Bound states of a waveguide junction with three leads

← A · · · · ·
· B · · · · ·
C D E · ↑ · ·
· · F G H I J
K L M N · · ·
· O · ↓ · · ·

A to O are unit squares. Each arrow continues its row or column to infinity. With hard walls, bound the eigenvalues λₙ of −∇² below the continuum.

Bounds are rounded outwards (lower ones down, upper ones up). Gaps and binding energies come from the printed numbers.

The leads are 1 wide, so the continuum's edge is π² = 9.869604. Hersch's method gives each shared border its own number p, and adds p∫ψ² over that border to the energy on one side and −p∫ψ² on the other, which changes nothing in total. Each piece then separates into intervals with these Robin coefficients at their ends (∞ at walls), and λ₁ is at least the lowest piece's level. The table gives each interval's two coefficients and its ground state, with rounded constants and coordinates measured within the piece, and adds up the exact levels, each rounded down.

piece | x ends: ground state | y ends: ground state | level ≥
A | (2.5, ∞): sin(2.38(1−x)) | (−1.6, ∞): sinh(1.43(1−y)) | 5.66 − 2.04 = 3.62
B | (∞, ∞): sin(πx) | (−2.5, 1.6): cosh(2.51(1−y) + 0.76) | 9.86 − 6.29 = 3.57
C | (∞, −2.5): sinh(2.46x) | (∞, ∞): sin(πy) | −6.08 + 9.86 = 3.78
D | (2.5, −1.5): sinh(1.46x + 0.67) | (∞, 2.5): sin(2.38y) | −2.13 + 5.66 = 3.53
E | (1.5, ∞): sin(2.17(1−x)) | (−1.3, ∞): sinh(0.978(1−y)) | 4.72 − 0.96 = 3.76
F | (∞, 0.4): sin(1.79x) | (−0.3, 1.3): sin(0.674(1−y) + 0.48) | 3.20 + 0.45 = 3.65
G | (−0.4, 1.5): sin(0.603(1−x) + 0.38) | (0.4, ∞): sin(1.79(1−y)) | 0.36 + 3.20 = 3.56
H | (−1.5, 2.5): sinh(1.46(1−x) + 0.67) | (∞, 2.5): sin(2.38y) | −2.13 + 5.66 = 3.53
I | (−2.5, 2.5): exp(−2.5x) | (∞, ∞): sin(πy) | −6.25 + 9.86 = 3.61
J | (−2.5, ∞): sinh(2.46(1−x)) | (∞, ∞): sin(πy) | −6.08 + 9.86 = 3.78
K | (∞, −2.5): sinh(2.46x) | (∞, ∞): sin(πy) | −6.08 + 9.86 = 3.78
L | (2.5, −1.5): sinh(1.46x + 0.67) | (2.5, ∞): sin(2.38(1−y)) | −2.13 + 5.66 = 3.53
M | (1.5, −0.3): sin(0.728x + 0.45) | (∞, 0.3): sin(1.74y) | 0.53 + 3.03 = 3.56
N | (0.3, ∞): sin(1.74(1−x)) | (2.5, −0.4): sin(0.797y + 0.31) | 3.03 + 0.63 = 3.66
O | (∞, ∞): sin(πx) | (∞, −2.5): sinh(2.46y) | 9.86 − 6.08 = 3.78

The leads at A, H and N, with p = −2.5, have π² − 2.5² ≥ 3.61. So λ₁ ≥ 3.53.

Cutting off a lead 1.5 widths down with a Robin wall of coefficient κ leaves a tail that costs at least its threshold minus κ². So λₙ is at least the smaller of that and the cut region's n-th level, which finite elements bound by Lehmann–Goerisch. The same functions, with tails that decay at the rate κ, give upper bounds. Binding is the edge minus the upper bound.

n | κ | lower | upper | binding/edge | gap/binding
1 | 2.402 | 4.09403 | 4.09407 | 58.5% | 0.00069%
2 | 1.507 | 7.59688 | 7.59712 | 23.0% | 0.011%
3 | 1.493 | 7.63967 | 7.63992 | 22.6% | 0.011%
4 | 1.29 | 8.20408 | 8.20453 | 16.9% | 0.027%
5 | 0.876 | 9.10162 | 9.10186 | 7.78% | 0.031%
6 | 0.6011 | 9.50780 | 9.50812 | 3.66% | 0.089%

Neumann cuts at the arrows' tails leave level 7 at or above 10.51, so exactly six levels lie below the edge. The maps give the trial probabilities in percent (uncertified), with the sign of ψ, or ± where both signs matter.

n = 1, with 1% in the leads:
 · <1  ·  ·  ·  ·  ·
 · <1  ·  ·  ·  ·  ·
<1 <1  1  ·  ·  ·  ·
 ·  · 24 24  1 <1 <1
<1  1 24 24  ·  ·  ·
 · <1  ·  ·  ·  ·  ·

n = 2, with 2% in the leads:
  ·  +2   ·   ·   ·   ·   ·
  · +12   ·   ·   ·   ·   ·
 +5 +46 +20   ·   ·   ·   ·
  ·   ·  +5  −2  −4  <1  <1
 <1  <1  <1  −2   ·   ·   ·
  ·  <1   ·   ·   ·   ·   ·

n = 3, with 8% in the leads:
  ·  <1   ·   ·   ·   ·   ·
  ·  +1   ·   ·   ·   ·   ·
 <1  +2  +1   ·   ·   ·   ·
  ·   ·  ±1 +12 +30  +4  <1
 −2 −22 −12  ±1   ·   ·   ·
  ·  −4   ·   ·   ·   ·   ·

n = 4, with 9% in the leads:
  ·  <1   ·   ·   ·   ·   ·
  ·  +1   ·   ·   ·   ·   ·
 <1  +1  <1   ·   ·   ·   ·
  ·   ·  −1  ±2 +23  +5  <1
 +5 +37  ±5  −3   ·   ·   ·
  ·  +8   ·   ·   ·   ·   ·

n = 5, with 19% in the leads:
  · −17   ·   ·   ·   ·   ·
  · −10   ·   ·   ·   ·   ·
 −1  −3  +8   ·   ·   ·   ·
  ·   · +19  ±2  <1  <1  <1
 <1  <1  ±3 −18   ·   ·   ·
  ·  <1   ·   ·   ·   ·   ·

n = 6, with 37% in the leads:
  · +28   ·   ·   ·   ·   ·
  ·  ±5   ·   ·   ·   ·   ·
 −2  −8  ±1   ·   ·   ·   ·
  ·   ·  +7  +2  <1  <1  <1
 <1  <1  ±1  −9   ·   ·   ·
  ·  <1   ·   ·   ·   ·   ·